Sharing out the kinetic energy in H₈⁷⁺ as a piece of the honeycomb lattice

Nuclei 1–8, each of charge 1, are fixed in the xy plane at (0,0), (0,2), (2,0), (2,2), (3,1), (5,1), (6,0) and (6,2), with x in units of 0.3 and y in units of 0.3√3. An electron in ℝ³, at distances r₁, …, r₈ from them, has H = −½Δ − 1/r₁ − … − 1/r₈ in atomic units. How well do fragments of fewer than 8 nuclei bound its ground energy E from below?

Bounds are rounded outwards (lower ones down, upper ones up). Gaps, and the percentages of them closed, come from the printed bounds.

The point group C₂v makes the sites within {1,2}, {3,4} and {7,8} equivalent. The distances are
site | to 1 | to 2 | to 3 | to 4 | to 5 | to 6 | to 7 | to 8
1 | 0 | 1.04 | 0.6 | 1.2 | 1.04 | 1.59 | 1.8 | 2.08
3 | 0.6 | 1.2 | 0 | 1.04 | 0.6 | 1.04 | 1.2 | 1.59
5 | 1.04 | 1.04 | 0.6 | 0.6 | 0 | 0.6 | 1.04 | 1.04
6 | 1.59 | 1.59 | 1.04 | 1.04 | 0.6 | 0 | 0.6 | 0.6
7 | 1.8 | 2.08 | 1.2 | 1.59 | 1.04 | 0.6 | 0 | 1.04

If H is an average of Hamiltonians with charges on fewer sites, E is at least the average of their ground energies, since H's ground state is a trial state for each of these fragments. If each fragment's weight is shared among its images under C₂v, it's enough to match the total charges 2 on {1,2}, 2 on {3,4}, 1 on {5}, 1 on {6} and 2 on {7,8}. Single atoms do best with charge 8 each and the weights 1/4, 1/4, 1/8, 1/8 and 1/4, which gives E ≥ −32. For more sites, a search with linear programs picks weights, and charges in steps of 0.5. Beyond pairs it skips some sets of sites, favouring the most spread out. Pairs are certified in spheroidal coordinates, larger fragments by Birman–Schwinger.

With nearest-neighbour pairs:
−½Δ − 5/r₁ − 3/r₃ (sites 0.6 apart) ≥ −17.81, weight 1/5
−½Δ − 5/r₁ − 3.5/r₃ ≥ −18.83, weight 1/5
−½Δ − 3.5/r₃ − 5/r₅ (sites 0.6 apart) ≥ −18.83, weight 1/5
−½Δ − 2.5/r₆ − 5/r₇ (sites 0.6 apart) ≥ −16.85, weight 2/5
The charges add up: (1/5)(5) + (1/5)(5) = 2 on {1,2}; (1/5)(3) + (1/5)(3.5) + (1/5)(3.5) = 2 on {3,4}; (1/5)(5) = 1 on {5}; (2/5)(2.5) = 1 on {6}; (2/5)(5) = 2 on {7,8}. So E ≥ −(1/5)(17.81) − (1/5)(18.83) − (1/5)(18.83) − (2/5)(16.85) ≥ −17.84.

With all pairs:
−½Δ − 4/r₁ − 4/r₅ (sites 1.04 apart) ≥ −12.53, weight 1/4
−½Δ − 4/r₁ − 4/r₆ (sites 1.59 apart) ≥ −10.67, weight 1/4
−½Δ − 4/r₃ − 4/r₈ (sites 1.59 apart) ≥ −10.67, weight 1/2
The charges add up: (1/4)(4) + (1/4)(4) = 2 on {1,2}; (1/2)(4) = 2 on {3,4}; (1/4)(4) = 1 on {5}; (1/4)(4) = 1 on {6}; (1/2)(4) = 2 on {7,8}. So E ≥ −(1/4)(12.53) − (1/4)(10.67) − (1/2)(10.67) ≥ −11.14.

With triples:
−½Δ − 3/r₁ − 2.5/r₄ − 3/r₆ (sites 1.2, 1.59, 1.04 apart) ≥ −9.55, weight 1/3
−½Δ − 2.5/r₁ − 2/r₅ − 2.5/r₈ (sites 1.04, 2.08, 1.04 apart) ≥ −7.13, weight 16/55
−½Δ − 3/r₁ − 2.5/r₅ − 3/r₈ ≥ −9.37, weight 1/11
−½Δ − 2.5/r₃ − 3/r₄ − 3/r₇ (sites 1.04, 1.2, 1.59 apart) ≥ −9.55, weight 7/33
−½Δ − 2.5/r₅ − 2.5/r₇ − 2.5/r₈ (sites 1.04, 1.04, 1.04 apart) ≥ −9.10, weight 3/55
−½Δ − 3/r₅ − 2.5/r₇ − 2.5/r₈ ≥ −10.05, weight 1/55
The charges add up: (1/3)(3) + (16/55)(2.5) + (1/11)(3) = 2 on {1,2}; (1/3)(2.5) + (7/33)(5.5) = 2 on {3,4}; (16/55)(2) + (1/11)(2.5) + (3/55)(2.5) + (1/55)(3) = 1 on {5}; (1/3)(3) = 1 on {6}; (16/55)(2.5) + (1/11)(3) + (7/33)(3) + (3/55)(5) + (1/55)(5) = 2 on {7,8}. So E ≥ −(1/3)(9.55) − (16/55)(7.13) − (1/11)(9.37) − (7/33)(9.55) − (3/55)(9.10) − (1/55)(10.05) ≥ −8.82.

With quadruples:
−½Δ − 2/r₁ − 1.5/r₄ − 2/r₅ − 2.5/r₇ (sites 1.2, 1.04, 1.8, 0.6, 1.59, 1.04 apart) ≥ −8.63, weight 6/13
−½Δ − 2/r₁ − 2/r₄ − 2/r₆ − 1/r₇ (sites 1.2, 1.59, 1.8, 1.04, 1.59, 0.6 apart) ≥ −6.99, weight 3/13
−½Δ − 2.5/r₁ − 2.5/r₄ − 2.5/r₆ − 1/r₇ ≥ −9.15, weight 14/65
−½Δ − 2.5/r₁ − 2.5/r₅ − 2/r₇ − 2/r₈ (sites 1.04, 1.8, 2.08, 1.04, 1.04, 1.04 apart) ≥ −9.62, weight 2/65
−½Δ − 2.5/r₃ − 2.5/r₄ − 2/r₇ − 2.5/r₈ (sites 1.04, 1.2, 1.59, 1.59, 1.2, 1.04 apart) ≥ −9.93, weight 4/65
The charges add up: (6/13)(2) + (3/13)(2) + (14/65)(2.5) + (2/65)(2.5) = 2 on {1,2}; (6/13)(1.5) + (3/13)(2) + (14/65)(2.5) + (4/65)(5) = 2 on {3,4}; (6/13)(2) + (2/65)(2.5) = 1 on {5}; (3/13)(2) + (14/65)(2.5) = 1 on {6}; (6/13)(2.5) + (3/13)(1) + (14/65)(1) + (2/65)(4) + (4/65)(4.5) = 2 on {7,8}. So E ≥ −(6/13)(8.63) − (3/13)(6.99) − (14/65)(9.15) − (2/65)(9.62) − (4/65)(9.93) ≥ −8.48.

All 8 nuclei together, with 11 Sturmian shells each, give −8.0616 ≤ E ≤ −8.0564 in 2.5 s. Gaps are measured from −8.0564.
fragments | site sets tried | lower | gap/(−E) | previous gap closed | added time
atoms | 5 | −32 | 297% | – | –
nearest-neighbour pairs | 4 | −17.84 | 121% | 59% | 0.4 s
all pairs | 16 | −11.14 | 38% | 68% | 0.7 s
triples | 15 | −8.82 | 9.5% | 75% | 23 s
quadruples | 12 | −8.48 | 5.3% | 45% | 29 s

By weight, the chosen pairs are 1.45 apart, against 1.16 over all 28 pairs. Searching again without one pair and its equivalents takes −11.14 to −11.43 for {1,6}, −11.43 for {3,8} and −11.42 for {1,5}. The pair bound lets each fragment choose its own state, with these uncertified moments:
state | ⟨−½Δ⟩ | ⟨1/r⟩ at 1,2 | ⟨1/r⟩ at 3,4 | ⟨1/r⟩ at 5 | ⟨1/r⟩ at 6 | ⟨1/r⟩ at 7,8
{1,5}, charges 4, 4 | 6.99 | 2.44 | – | 2.44 | – | –
{1,6}, charges 4, 4 | 7.44 | 2.26 | – | – | 2.26 | –
{3,8}, charges 4, 4 | 7.44 | – | 2.26 | – | – | 2.26
all 8 | 2.3 | 0.982 | 1.43 | 1.96 | 1.52 | 1.01
On average they pay 7.33 of kinetic energy for 18.5 of attraction, where the real state pays 2.3 for 10.4.

The nuclei repel by at least 28.25, so the −17.84 from nearest-neighbour pairs, unlike the atoms' bound, puts this geometry above −0.5, the energy of hydrogen and 7 distant bare nuclei.